Bottom of the lowest band, from local energies, in a hexagonal lattice with plane group p3

A particle in the infinite continuum has H = −∇² + V, where

V = −1.5 C₁ − C₂
C₁ = cos(2x − y) + cos(x − 2y) + cos(x + y)
C₂ = sin(3x − y) − sin(2x − 3y) − sin(x + 2y)

The coordinates are the phases bᵢ·r of the cell's reciprocal basis, so ∇² = ∂x² + ∂x∂y + ∂y², with energies in units of ħ²b₁²/2m. Reciprocal vectors G = (h, j) have integer entries, and |G|² = h² + hj + j². Bound the least energy E₀, which is measured from V's mean.

Bounds are rounded outwards (lower ones down, upper ones up). Percentages come from the printed numbers.

Term by term V ≥ −(1.5×3 + 1×3) = −7.5, and subdividing the cell proves V ≥ v = −7.1. To improve on E₀ ≥ −7.1, write H = (∇ + ∇S)†·(∇ + ∇S) + ε, with S real and periodic. Here ε = V + ∇²S − |∇S|² is the local energy of exp(−S). The first term is nonnegative and annihilates exp(−S), so min ε ≤ E₀ ≤ max ε (Barta).

Build S from C₁ and C₂. Each symmetrized wave C below has −∇²C = tC, so its coefficient in ∇Cᵢ·∇Cⱼ is that in CᵢCⱼ times (tᵢ + tⱼ − t)/2.

wave | t | size at most
C₁ | 3 | 3
C₂ | 7 | 3
C₃ = sin x − sin y − sin(x − y) | 1 | 3
C₄ = sin 2x − sin 2y − sin(2x − 2y) | 4 | 3
C₅ = cos(3x − y) + cos(2x − 3y) + cos(x + 2y) | 7 | 3
C₆ = sin(3x − 2y) − sin(2x + y) − sin(x − 3y) | 7 | 3
C₇ = cos 3x + cos 3y + cos(3x − 3y) | 9 | 3
C₈ = cos(4x − 2y) + cos(2x − 4y) + cos(2x + 2y) | 12 | 3
C₉ = sin(4x − 3y) − sin(3x + y) − sin(x − 4y) | 13 | 3
C₁₀ = sin 4x − sin 4y − sin(4x − 4y) | 16 | 3
C₁₁ = sin(5x − 2y) − sin(3x − 5y) − sin(2x + 3y) | 19 | 3
C₁₂ = cos(5x − 4y) + cos(4x + y) + cos(x − 5y) | 21 | 3
C₁₃ = cos(6x − 2y) + cos(4x − 6y) + cos(2x + 4y) | 28 | 3

C₁² = 3/2 + C₁ + C₇ + (1/2) C₈, so |∇C₁|² = 9/2 + (3/2) C₁ − (3/2) C₇ − (3/2) C₈
C₁C₂ = (1/2) C₃ − (1/2) C₄ − (1/2) C₆ + (1/2) C₉ + (1/2) C₁₀ + (1/2) C₁₁, so ∇C₁·∇C₂ = (9/4) C₃ − (3/2) C₄ − (3/4) C₆ − (3/4) C₉ − (3/2) C₁₀ − (9/4) C₁₁
C₂² = 3/2 − C₅ + C₁₂ − (1/2) C₁₃, so |∇C₂|² = 21/2 − (7/2) C₅ − (7/2) C₁₂ + (7/2) C₁₃

For S = s₁C₁ + s₂C₂, ε has mean −4.5 s₁² − 10.5 s₂², and its terms include C₁ times −1.5 − 3 s₁ − 1.5 s₁² and C₂ times −1 − 7 s₂.

The coefficients −0.5 and −1/7 would make ∇²S cancel V. Tuned for a term-by-term estimate, S = −0.036 C₁ − 0.14 C₂ gives
ε = −0.211632 − 1.393944 C₁ − 0.02 C₂ − 0.02268 C₃ + 0.01512 C₄ + 0.0686 C₅ + 0.00756 C₆ + 0.001944 C₇ + 0.001944 C₈ + 0.00756 C₉ + 0.01512 C₁₀ + 0.02268 C₁₁ + 0.0686 C₁₂ − 0.0686 C₁₃.
The waves add up to at most 5.144 in size, so E₀ ≥ −5.36.

Tuned for the true minimum, S = −0.42 C₁ − 0.057 C₂ gives
ε = −0.8279145 − 0.5046 C₁ − 0.601 C₂ − 0.10773 C₃ + 0.07182 C₄ + 0.0113715 C₅ + 0.03591 C₆ + 0.2646 C₇ + 0.2646 C₈ + 0.03591 C₉ + 0.07182 C₁₀ + 0.10773 C₁₁ + 0.0113715 C₁₂ − 0.0113715 C₁₃.
Subdivision proves −2.74 ≤ ε ≤ 1.4 everywhere.

Since min ε is concave in S, it can be maximized numerically, and then proved by subdivision. The listed waves join S in order of their terms' sizes in the last ε above. The shortfall is measured from the upper end of −2.2224 ≤ E₀ ≤ −2.2223, which Ritz's method and a Schur complement give in 413 fully symmetric functions (the ground state is positive, so it has that symmetry).

waves in S | rounded coefficients of C₁, C₂ | E₀ ≥ | relative shortfall | time
C₁ and C₂ | −0.42, −0.058 | −2.740 | 23% | 40 ms
+ C₇, C₈ | −0.50, −0.082 | −2.524 | 14% | 56 ms
+ C₃, C₄, C₁₁ | −0.37, −0.059 | −2.351 | 5.8% | 0.1 s
+ C₅, C₆, C₉, C₁₀, C₁₂, C₁₃ | −0.38, −0.047 | −2.268 | 2.1% | 0.3 s
+ 13 more from the previous row's ε | −0.40, −0.051 | −2.235 | 0.57% | 1.8 s

Add one wave to C₁ and C₂ and optimize again, for six of the eleven others. C₃ with a rounded coefficient of −0.50 gives E₀ ≥ −2.625 (removing 22% of the shortfall), C₇ with 0.028 gives −2.659 (16%), C₈ with 0.026 gives −2.587 (30%) and C₁₁ with 0.018 gives −2.682 (11%). C₄ and C₁₀ each remove little or nothing.

Second-order perturbation theory gives −1.5²×(3/2)/3 − 1²×(3/2)/7 ≈ −1.339, which is provably too high, by about 40% of |E₀|.